Certified correlations of the spin-½ Heisenberg ladder with second-neighbour leg bonds

Each cell n ∈ ℤ has spins aₙ and bₙ of length ½ (ħ = 1), and

H = Σₙ [aₙ·aₙ₊₁ + bₙ·bₙ₊₁ + aₙ·bₙ + 2 (aₙ·aₙ₊₂ + bₙ·bₙ₊₂)].

Bound the mean of O = aₙ·aₙ₊₁, averaged over n, in every ground state, and then other correlations.

Bounds, including those on probabilities, are rounded outwards (lower ones down, upper ones up). Widths and probabilities come from the printed bounds.

The spectrum of O runs from −0.75 to 0.25. A matrix-product state of bond dimension χ = 48 has energy at most U = −1.9543 per cell. A ground state of H is a trial state for H + tΣₙO, so if that operator's energy is at least L(t), then t⟨O⟩ ≥ L(t) − U.

For t = 2, that operator is the sum of the translates of

K = 1.5 a₁·a₂ + 1.5 a₂·a₃ + 0.5 b₁·b₂ + 0.5 b₂·b₃ + 0.5 a₁·b₁ + 0.5 a₃·b₃ + 2 a₁·a₃ + 2 b₁·b₃.

The sectors of K begin at −3.066 for total spin 0, −3.058 for 1, −0.854 for 2 and 2.25 for 3. The lowest is a root of 64λ³ + 176λ² − 196λ − 411. So ⟨O⟩ ≥ (−3.066 + 1.9543)/2 ≥ −0.556.

Averaged over translations, any state's density matrix on the consecutive sites a₁, b₁, a₂, b₂, a₃, b₃, a₄, b₄, a₅, b₅ (written a₁…b₅) has equal marginals on its first and last eight spins. Minimizing the energy over all such matrices, at round values of t picked with hindsight from the optimization below, gives:

t | L(t) | ⟨O⟩
−10 | −2.794 | ≤ 0.084
−5 | −2.210 | ≤ 0.052
−2 | −2.146 | ≤ 0.096
1 | −2.188 | ≥ −0.234
2 | −2.310 | ≥ −0.178
5 | −3.444 | ≥ −0.298

With t optimized for each side, and shown rounded, the interval closes as follows. Each row rests on separate certificates, which are not printed. Widths are fractions of the operator's spectral range.

best cluster tried of each length, by L(0) | L(0) | best t (lower, upper) | ⟨O⟩ | width | time
a₁…b₃ | −3.055 | 3.077, −9.23 | −0.363 to 0.123 | 49% | 0.05 s
a₁…a₄ | −3.053 | 3.08, −9.2 | −0.358 to 0.122 | 48% | 0.07 s
a₁…b₄ | −3.053 | 3.08, −9.1 | −0.358 to 0.121 | 48% | 0.1 s
a₁…a₅ | −2.566 | 3.04, −7.1 | −0.356 to 0.113 | 47% | 0.2 s
a₁…b₅ | −2.152 | 1.9, −6.25 | −0.178 to 0.049 | 23% | 0.6 s

Without any U, a₁…b₅ allows −0.468 to 0.25; with U = −1.24999 (χ = 1), −0.432 to 0.146; with U = −1.431 (χ = 2), −0.374 to 0.123; with U = −1.665 (χ = 4), −0.299 to 0.092; with U = −1.828 (χ = 8), −0.239 to 0.069.

The same method bounds other means. The last two columns, from the density matrix that gives L(0) and from the trial state, are uncertified.

operator | spectral range | proved on a₁…b₅ | width | at L(0) | trial state
aₙ·aₙ₊₁ | 1 | −0.178 to 0.049 | 23% | −0.017 | −0.031
aₙ·bₙ | 1 | −0.517 to 0.062 | 58% | −0.282 | −0.304
aₙ·aₙ₊₂ | 1 | −0.501 to −0.302 | 20% | −0.459 | −0.397
bₙ·aₙ₊₁ | 1 | −0.266 to 0.219 | 49% | 0.002 | 0.016
aₙ·bₙ₊₁ | 1 | −0.266 to 0.219 | 49% | 0.002 | 0.017
bₙ·aₙ₊₂ | 1 | −0.096 to 0.25 | 35% | 0.213 | 0.190
aₙ·bₙ₊₂ | 1 | −0.096 to 0.25 | 35% | 0.213 | 0.189
bₙ·aₙ₊₃ | 1 | −0.447 to 0.212 | 66% | 0.004 | −0.030
aₙ·aₙ₊₃ | 1 | −0.248 to 0.231 | 48% | 0.022 | 0.042

These averages over n have consequences. The spins aₙ and aₙ₊₂ are entangled for at least some n, as −0.302 < −0.25, the limit for separable states, and form a singlet with mean probability 55.2 to 75.1%. The signs of ⟨aₙ·aₙ₊₁⟩, ⟨aₙ·bₙ⟩, ⟨bₙ·aₙ₊₁⟩, ⟨aₙ·bₙ₊₁⟩, ⟨bₙ·aₙ₊₂⟩, ⟨aₙ·bₙ₊₂⟩, ⟨bₙ·aₙ₊₃⟩ and ⟨aₙ·aₙ₊₃⟩ stay open.